Temple's bound with a proved gap for a 12-site piece of the triangular lattice in the Hubbard model

The sites, with one orbital each, lie on a triangular grid:

 1   2   3
   4   5   6   7
     8   9  10
  11  12

The 22 nearest-neighbour bonds are 1–2–3, 4–5–6–7, 8–9–10, 11–12, 1–4, 2–4, 2–5, 3–5, 3–6, 4–8, 5–8, 5–9, 6–9, 6–10, 7–10, 8–11, 8–12 and 9–12. The Hamiltonian is H = −t Σ hᵢⱼ + Σ εᵢnᵢ + U Σ nᵢ↑nᵢ↓, where hᵢⱼ = Σσ (c†ᵢσ cⱼσ + h.c.) hops along a bond. Here t = 1 and U = 3, so energies are in units of t. The site energy εᵢ is 1 on site 6, and 0 elsewhere.

With three electrons and total spin 1/2, this finite lattice model has 572 multiplets, with energies E₀ ≤ E₁ ≤ …. We bound E₀ from both sides, using only products of the Hamiltonian with vectors.

Bounds are rounded outwards: lower ones (including Temple's ρ) down, and upper ones (the mean energies) up. Differences and percentages come from the printed numbers.

Temple's inequality says that a state with mean energy m and variance σ² gives E₀ ≥ m − σ²/(ρ − m), provided that m < ρ ≤ E₁. It follows from ⟨(H − E₀)(H − ρ)⟩ ≥ 0. A Ritz value for E₁ is an upper bound, so it can't serve as ρ. But the repulsion is positive, so no level Eⱼ falls as U grows, and at U = 0 all are known. The one-electron levels are −4.0616, −2.2861, −2.0158, −0.7258, −0.1822, 0.2274, 1, 1.1843, 1.4275, 1.7095, 2.1528 and 2.5700. Listing their occupations from the lowest up, the free doublets begin:

level | occupations | energy
E₀ | 21 | −10.4093
E₁ | 201 | −10.1390
E₂ | 2001 | −8.8490
E₃ | 12 | −8.6338
E₄–E₅ | 111 | −8.3635

The free E₁ gives ρ = −10.139, but at U = 3 the best trial state has m = −9.947377, which is above it. So start from E₂ ≥ −8.849 and raise U in steps, with the start and the steps planned from the numerical low spectrum up to the final U. Eⱼ ≥ x means that at most j levels lie below x, so finding i of them in a window under x leaves at most j − i below the window, there and at all larger U. Residuals verify each value to 10⁻⁴ (<0.01 s in all, without the planning).

U | known | eigenvalues found below that | conclusion
3 | E₂ ≥ −8.849 | −9.7173 | E₁ ≥ −9.718

So ρ = −9.718 is valid at U = 3. The trial states are Lanczos vectors grown from the free ground doublet, which has Σ⟨nᵢ↑nᵢ↓⟩ = 0.0035 + 0.0269 + 0.0072 + 0.0236 + 0.0553 + 0.0082 + 0.0008 + 0.0253 + 0.0396 + 0.0050 + 0.0015 + 0.0077 = 0.2046, and so m ≈ −10.4093 + 3×0.2046. The tridiagonal matrix begins with −9.80, 1.09, −2.32, −1.36, −2.06 on its diagonal and 1.21, 2.76, 3.60, 3.35 beside it. Lehmann's bound is Temple's for the vector of the same Krylov space that makes it highest. Widths are shares of the 0.152 that m gains in all.

Lanczos steps | m ≥ E₀ | σ² | ρ − m | Temple | width | Lehmann | width
0 | −9.7955 | 1.46 | 0.0775 | −28.7 | 12437% | −28.7 | 12437%
1 | −9.928 | 0.0909 | 0.210 | −10.37 | 291% | −10.34 | 271%
2 | −9.941 | 0.0244 | 0.223 | −10.06 | 78% | −10.027 | 57%
3 | −9.945 | 0.00604 | 0.227 | −9.972 | 18% | −9.966 | 14%
4 | −9.9461 | 0.00244 | 0.2281 | −9.957 | 7.2% | −9.9531 | 4.6%
6 | −9.94675 | 0.000613 | 0.22875 | −9.9495 | 1.8% | −9.9482 | 0.95%
8 | −9.94694 | 0.000473 | 0.22894 | −9.9491 | 1.4% | −9.94744 | 0.33%
10 | −9.94722 | 0.000533 | 0.22922 | −9.9496 | 1.6% | −9.94739 | 0.11%
12 | −9.947353 | 0.000122 | 0.229353 | −9.94789 | 0.35% | −9.947380 | 0.018%
15 | −9.947377 | 0.0000036 | 0.229377 | −9.947393 | 0.011% | −9.947379 | 0.0013%

Taking E₀ ≈ −9.947377, after one step the upper bound is off by 0.019 and Temple's by 0.42. The inequality allows the admixed states to sit at ρ, 0.229 above E₀, while their typical excitation energy σ²/(m − E₀) is 0.0909/0.019 ≈ 4.8. Temple's last bound is −9.947393, and Lehmann's best gives −9.947379 ≤ E₀ ≤ −9.947377. This doublet is nondegenerate, with the next at least 0.229377 higher.